24 particles with the inverse-cube repulsion 1/r³ in a periodic 2D cell

24 identical classical particles lie in a periodic cell of area 24, which is a 1 : √3 rectangle. They and their images interact by v(r) = 1/r³. Enclose e₀, the least value of the energy per particle e.

Bounds, including the one on the difference from the infinite crystal, are rounded outwards (lower ones down, upper ones up). Gaps come from the printed bounds.

The edges are 3.722, 6.447, and the wave exp(2πik·x) with indices (n₁ n₂) has k² = q/41.569, where q = 3n₁² + n₂². Take Ewald's split v = s + w with s = ∫ exp(−τr²) τ^(1/2) dτ/Γ(3/2) over τ > π, and let a hat denote the Fourier transform. Then e = b + ½ Σ s(r) + ½ Σ m ŵ(k). The first sum is over a particle's partners and images, averaged over particles, and the second over k ≠ 0, with m = |Σ exp(2πik·x)|²/576. The constant is b = [ŵ(0) − w(0)]/2 = 4.188790205. Both sums are nonnegative, so e₀ ≥ 4.188.

A Bravais lattice fits if its reciprocal basis has integer indices with determinant ±24. The best found are:
basis | q | first three r (partners) | ½ Σ s | ½ Σ m ŵ | e, at most
(2 6) (2 −6) | 48, 48 | 1.075 (6), 1.861 (6), 2.149 (6) | 0.1552407924 | 0.1023415530 | 4.44637256
(3 4) (3 −4) | 43, 43 | 1.017 (4), 1.241 (2), 1.612 (2) | 0.18201 | 0.11653 | 4.4874
(1 6) (4 0) | 39, 48 | 0.969 (2), 1.075 (2), 1.231 (2) | 0.1929 | 0.1219 | 4.5036
(2 5) (4 −2) | 37, 52 | 0.943 (2), 1.118 (2), 1.211 (2) | 0.2087 | 0.1296 | 4.5271
None of 304 numerical descents beats the first.

Following Delsarte and Yudin, move a function g(x) = Σ g_k cos(2πk·x)/24 from the first sum to the second. Both stay nonnegative if g lies below s summed over images and g_k ≥ −ŵ(k), and the bound rises by [g₀ − g(0)]/2. Linear programs find g, and Taylor bounds on boxes prove the inequality. Gaps are relative to the 0.258 between b and the upper bound. Unused waves have g_k = 0, so their ½ Σ m ŵ is dropped, which is listed for the best trial on the same scale. The relaxed (dual) optimum can give an unused wave an impossible m ≤ −0.002, and the first with k² < 5.5 is named.
q up to | waves | lower bound | gap | dropped | violated | seconds
13 | 26 | 4.227 | 85% | 40% | m(0 4) = −0.24 | 0.2
27 | 44 | 4.306 | 54% | 40% | m(1 5) = −0.16 | 0.2
43 | 78 | 4.341 | 41% | 40% | m(2 7) = −0.011 | 0.2
93 | 172 | 4.4463427 | 0.012% | under 0.1% | – | 2.5 (second of two passes)
139 | 250 | no gain | – | under 0.1% | – | 0.5
208 | 384 | 4.44637213 | 0.00017% | under 0.1% | – | 0.7 (second of two passes)
So 4.44637213 ≤ e₀ ≤ 4.44637256. The smallest gaps also reflect the solver's tolerance, which tightens from row to row.

Some waves of the best certificate, with m averaged over those related by symmetry (uncertified; 0 means zero within the solvers' tolerance):
indices | number | q | k | ŵ | ŵ + g_k | m, relaxed | m, trial
(0 1) | 2 | 1 | 0.155 | 7.38 | 7.84 | 0 | 0
(1 0) | 2 | 3 | 0.269 | 4.71 | 5.07 | 0 | 0
(0 2) | 2 | 4 | 0.310 | 3.94 | 4.24 | 0 | 0
(1 5) | 4 | 28 | 0.821 | 0.229 | 0.103 | 0 | 0
(3 2) | 4 | 31 | 0.864 | 0.170 | 0.0533 | 0 | 0
(0 6) | 2 | 36 | 0.931 | 0.105 | 0.013 | 0 | 0
(3 3) | 4 | 36 | 0.931 | 0.105 | 0.0074 | 0 | 0
(2 5) | 4 | 37 | 0.943 | 0.0952 | 0.00096 | 0 | 0
(1 6) | 4 | 39 | 0.969 | 0.0787 | 2.1×10⁻⁵ | 0 | 0
(3 4) | 4 | 43 | 1.017 | 0.0541 | 1.5×10⁻⁵ | 0 | 0
(2 6) | 4 | 48 | 1.075 | 0.0341 | 0 | 1 | 1
(4 0) | 2 | 48 | 1.075 | 0.0341 | 0 | 1 | 1
(0 7) | 2 | 49 | 1.086 | 0.0311 | 4.7×10⁻⁵ | 0 | 0
(4 1) | 4 | 49 | 1.086 | 0.0311 | 1.9×10⁻⁵ | 0 | 0
(1 7) | 4 | 52 | 1.118 | 0.0237 | 2.0×10⁻⁵ | 0 | 0
(3 5) | 4 | 52 | 1.118 | 0.0237 | 1.4×10⁻⁵ | 0 | 0
(4 2) | 4 | 52 | 1.118 | 0.0237 | 2.0×10⁻⁵ | 0 | 0
(4 3) | 4 | 57 | 1.171 | 0.0151 | 6.6×10⁻⁵ | 0 | 0
(2 7) | 4 | 61 | 1.211 | 0.0106 | 0.0062 | 0 | 0
(3 6) | 4 | 63 | 1.231 | 0.00886 | 0.0027 | 0 | 0

The infinite triangular crystal has e = 4.4463725502. The trial matches that, and nothing in this cell is more than 4.3×10⁻⁷ lower.